Zero-point energy of ²⁷Al¹⁴N from local energies

The ³Π state of ²⁷Al¹⁴N, not rotating and with electron spin ignored, is modelled in cm⁻¹ on the whole line by

H = −5.285 d²/dx² + V, V = 26070y² − 1800y³ + 1300y⁴, y = 1 − e⁻ˣ < 1.

Here x = 1.7(r − 1.792) for a bond length r in Å, and the reduced mass 9.2187 u gives the kinetic coefficient K = 5.285. V was fitted to B3LYP/def2-TZVPP energies from 1.56 to 2.23 Å (rms error 4 cm⁻¹ about its unrounded minimum) and made to keep a single well outside that range; the rounded numbers define H.

Enclose the lowest eigenvalue E₀, and test the spectroscopic formulas for ²⁷Al¹⁴N against it. All claims are about this model, not about experiment.

Bounds, including any figure marked "at least", are rounded outwards (lower ones down, upper ones up). Slacks and percentages come from the printed numbers.

Expanding, V = 26070(x² − 1.069x³ + 0.7368x⁴ + …). Perturbation theory then gives levels Y₀₀ + ωₑ(v + ½) − ωₑxₑ(v + ½)², with ωₑ = 2√(5.285·26070) = 742.37443, ωₑxₑ = 5.48428 and Dunham's constant Y₀₀ = 0.13893.

A Morse curve D(y − η)² has levels (2v + 1)√(KD)(1 − η) − K(v + ½)². With D = 25446.9 and η = 0, V minus that curve is about 623.1y² − 1800y³ + 1300y⁴, which is at least 0 (lowest at y = 0.000). So

E₀ ≥ √(5.285·25446.9) − 5.285/4 ≥ 365.4.

For A = d/dx + W(y), H = K A†A + U with U = V − KW² + K(1 − y)dW/dy, so E₀ ≥ min U. A linear W repeats the Morse comparison. A term wy² in W would cancel the −1800y³ at w ≈ −2.42, and keeps U bounded below for |w| < √(1300/5.285) = 15.7. Take

W = −0.53445 + 70.275y − 2.42y²,
U ≈ 369.894 + 0.01029y − 18.46y² − 2.408y³ + 1269y⁴.

U has minima 369.827 at y = −0.085 and 369.826 at y = 0.086, so E₀ ≥ 369.82. That removes 97% of the Morse bound's slack. It is still 0.13 under the best upper bound below, 369.953730. In an uncertified grid solution the discarded K⟨A†A⟩ accounts for 0.00012 cm⁻¹, and the rest is the mean of U above the bound.

From above, take φ = exp(−69.75x − 70.3e⁻ˣ). Integrating by parts, 140.6⟨yⁿ⁺¹⟩ = (1.1 − n)⟨yⁿ⟩ + n⟨yⁿ⁻¹⟩, so ⟨y⟩ = 0.007824, ⟨y²⟩ = 0.0071179400, ⟨y³⟩ = 6.5726×10⁻⁵ and ⟨y⁴⟩ = 0.00015099. The kinetic energy is 5.285·69.75/2, and

E₀ ≤ ⟨H⟩ ≈ 184.31438 + 185.56470 − 0.11831 + 0.19628, at most 369.9571.

The local energy Hφ/φ ≈ 369.94 + 37.15y − 48.95y² − 1800y³ + 1300y⁴ has variance σ² = 7.8360. Also V ≥ 25460(y − 0.0002)² − 1, which puts E₁ above 1087. Temple's inequality, E₀ ≥ ⟨H⟩ − σ²/(E₁ − ⟨H⟩), then lowers ⟨H⟩ by 7.8360/(1087 − 369.9571) ≈ 0.01093, to E₀ ≥ 369.9461.

Now multiply φ by a polynomial F(y). Any positive ψ gives Barta's bound E₀ ≥ min Hψ/ψ, which is the factorization with W = −ψ′/ψ; a linear program chooses F for it. Temple's bound uses the F of lowest energy (Ritz's). Each slack is the distance below 369.953730, relative to the anharmonic shift |E₀ − ωₑ/2| = 1.23.

degree ≤ | Barta | slack | Temple | slack | Ritz (upper) | time
0 | −141.9 | 41600% | 369.9461 | 0.62% | 369.9571 | 200 ms
2 | none better | – | 369.9467 | 0.57% | 369.9570 | 400 ms
4 | none better | – | 369.953729 | 8.1×10⁻⁵% | 369.953730 | 500 ms
6 | none better | – | 369.953729 | 8.1×10⁻⁵% | 369.953730 | 800 ms
8 | none better | – | 369.953729 | 8.1×10⁻⁵% | 369.953730 | 1.9 s

As x → ∞ (y → 1) the local energy tends to V(1) − Kp² = 25570 − 5.285·69.75² = −141.8553125 for every F that is positive at y = 1, because φ decays faster than the true state. No Barta bound of this form can pass that value.

No Barta bound in the table passes Temple's for φ alone. For ²⁷Al¹⁴N the best enclosure is 369.953729 ≤ E₀ ≤ 369.953730 cm⁻¹. Hence ωₑ/2 = 371.19 is too high by at least 1.2, ωₑ/2 − ωₑxₑ/4 = 369.816 is too low by at least 0.13 and ωₑ/2 − ωₑxₑ/4 + Y₀₀ = 369.95508 is too high by at least 0.0013.

Gaps and ratios use the printed bounds unless stated. Intermediate decimals and uncertified values are each rounded from full precision. The final lower bound is the table's at degree 4, and the worked certificates are lower rungs.